Delsarte–Yudin and Cohn–Woo three-point bounds for 34 axes on ℝP⁵ with the Riesz repulsion 1/r^(3/2)

N = 34 undirected axes in ℝ⁶ act as classical particles. Two at an angle θ have the distance r = sin θ. The energy E sums 1/r^(3/2) over all 561 pairs, and E₀ is its minimum.

Bounds are rounded outwards (lower ones down, upper ones up). The percentages that pairs and triples leave or close come from the printed bounds.

With t = cos²θ, a pair has f(t) = 1/(1 − t)^(3/4). The zonal polynomials of ℝP⁵ are P₁ = (6t − 1)/5, P₂ = (80t² − 48t + 3)/35, P₃ = (112t³ − 120t² + 30t − 1)/21, P₄ = (2304t⁴ − 3584t³ + 1680t² − 240t + 5)/165, … By the addition theorem, each structure factor S_k = 1 + (1/17) Σ_pairs P_k(t) is a sum of squares. For h = Σ c_k P_k,
E = 578 c₀ − 17 h(1) + Σ_pairs (f − h) + 17 Σ_(k≥1) c_k S_k,
so E₀ ≥ 578 c₀ − 17 h(1) if h ≤ f and c₁, c₂, … ≥ 0.

Where should h touch f? The uniform moments are ⟨t^j⟩ = 1/6, 1/16, 1/32, … If S₁ to S_m vanished, a particle's 33 partners would have Σ t^j = 34⟨t^j⟩ − 1 = 14/3, 9/8, 1/16, … up to j = m. Rule m, the Gauss or Radau quadrature for these sums, puts w partners at each root t of a polynomial. As f's derivatives are nonnegative, its Hermite interpolant there is an h ≤ f. Each has c_k ≥ 0, and proves E₀ ≥ 17 Σ w f. The last column is the rule's own 1 + Σ w P_(m+1)(t), which no real configuration can make negative. All entries are calculated from the unrounded t and w.
m | polynomial | t (w) | f(t) | lower bound | S_(m+1)
1 | 99t − 14 | 0.141 (33) | 1.121 | 628.96 | −1.1
2 | t(112t − 27) | 0 (13.64), 0.241 (19.36) | 1.000, 1.230 | 636.637 | 1.1
At m = 3, 520t² + 108t − 33 has a root outside (0, 1). Rule 2 has S₄ = 1.7, S₅ = 0.19, S₆ = 1.5, S₇ = 0.93, S₈ = 0.90, and nothing negative up to k = 14, so by duality those degrees add nothing.

For an explicit h of degree 2, round the nodes to 0, 0.25, 0.25 (doubled where h is tangent). Calculated unrounded and shown to 6 decimals, f's divided differences are
order 0: 1, 1.240806, 1.240806
order 1: 0.963226, 1.240806
order 2: 1.110322
h = 1 + 0.963226t + 1.110322t(t − 0.25)
= 1 + 0.685645t + 1.110322t²
= 1.183669 + 1.126532 P₁ + 0.485766 P₂.
Here f − h = t(t − 0.25)² f⁽³⁾(ξ)/6 ≥ 0, h(1) = 2.79597 and E₀ ≥ 636.62.

Could real particles follow rule 2? Call its shells A, B. The polynomials ℓ_a = Σ ℓ_ak P_k that are 1 on shell a and 0 on the others are 0.3086 − 3.4568 P₁, 0.6914 + 3.4568 P₁. Sums of their products would be uniform averages, so a pair in shell c, at t, would carry 34 Σ ℓ_ak ℓ_bk P_k(t)/n_k − ℓ_a(1)δ_bc − ℓ_b(1)δ_ac triangles with the other sides a and b, where n_k = 1, 20 counts harmonics. The table uses the unrounded t and ℓ.
ab on c | Gram determinant (best signs) | count
AA on A | 1 | 5.472
AB on A | 0.759 | 7.17
BB on A | 0.518 | 12.188
AA on B | 0.759 | 5.053
AB on B | 0.518 | 8.589
BB on B | 0.514 | 9.769
The counts aren't all integers.

For three distinct particles x, y, z let u = x·y, v = x·z, p = y·z − uv and q = (1 − u²)(1 − v²). The zonal polynomials of the azimuths about x become Q₀ = 1, Q₁ = p, Q₂ = (5p² − q)/4, Q₃ = (7p³ − 3pq)/4, Q₄ = (21p⁴ − 14p²q + q²)/8, Q₅ = (33p⁵ − 30p³q + 5pq²)/8, … Averaged over triples, for i, j of the parity of k, M_k[i, j] = 32⟨u^i v^j Q_k⟩ + ⟨u^(i+j) (1 − u²)^k⟩ is positive semidefinite, by the same addition theorem, and the Gram determinant requires q ≥ p². A semidefinite program adds this up to total degree D, and interval arithmetic verifies its bound (D = 24 lost precision and is left out).
D | moments | nearest shells t (w) with w > 0.06, uncertified | lower bound | seconds
8 | 14 | 0 (13.6), 0.24 (19.4) | no gain | 0.2
12 | 33 | 0 (13.6), 0.24 (19.4) | no gain | 0.6
16 | 63 | 0 (13.6), 0.24 (19.4) | no gain | 1.5
20 | 107 | 0.0003 (13.6), 0.2 (1.5), 0.24 (17.8) | 636.658 | 4.0

The best of 1000 numerical descents has, numerically, 7 kinds of site, with t from 0 to 0.323. Its verified energy gives 636.658 ≤ E₀ ≤ 637.098. Random positions average 684.65, so the correlation energy (the amount that the upper bound saves) is 47.55. Pairs alone leave 0.97% of the correlation energy. Triples close 0% of that at D = 8, 0% at D = 12, 0% at D = 16 and 4.6% at D = 20, leaving 0.93%.

At D = 20 the gain over pairs (uncertified) falls to 76% without M₁, 9% without M₂ and 8% without M₃. It stays above 95% without any one of q ≥ p², M₀, M₄ and M₅. These tests don't cover the other constraints. S₁ to S₄ are 0, 0, 1.1, 1.7 in the relaxed optimum (where 0 means under 10⁻⁴) and 0.00074, 0.018, 1.2, 1.5 in the trial. On the trial, the certificate's slack comes from M₃ (38%), penalized triangles (19%), M₂ (17%), M₈ (10%), M₅ (8%) and smaller terms (8%). No pair's slack can exceed the gap, so interval bounds on it show that a ground state has every r ≥ 0.27.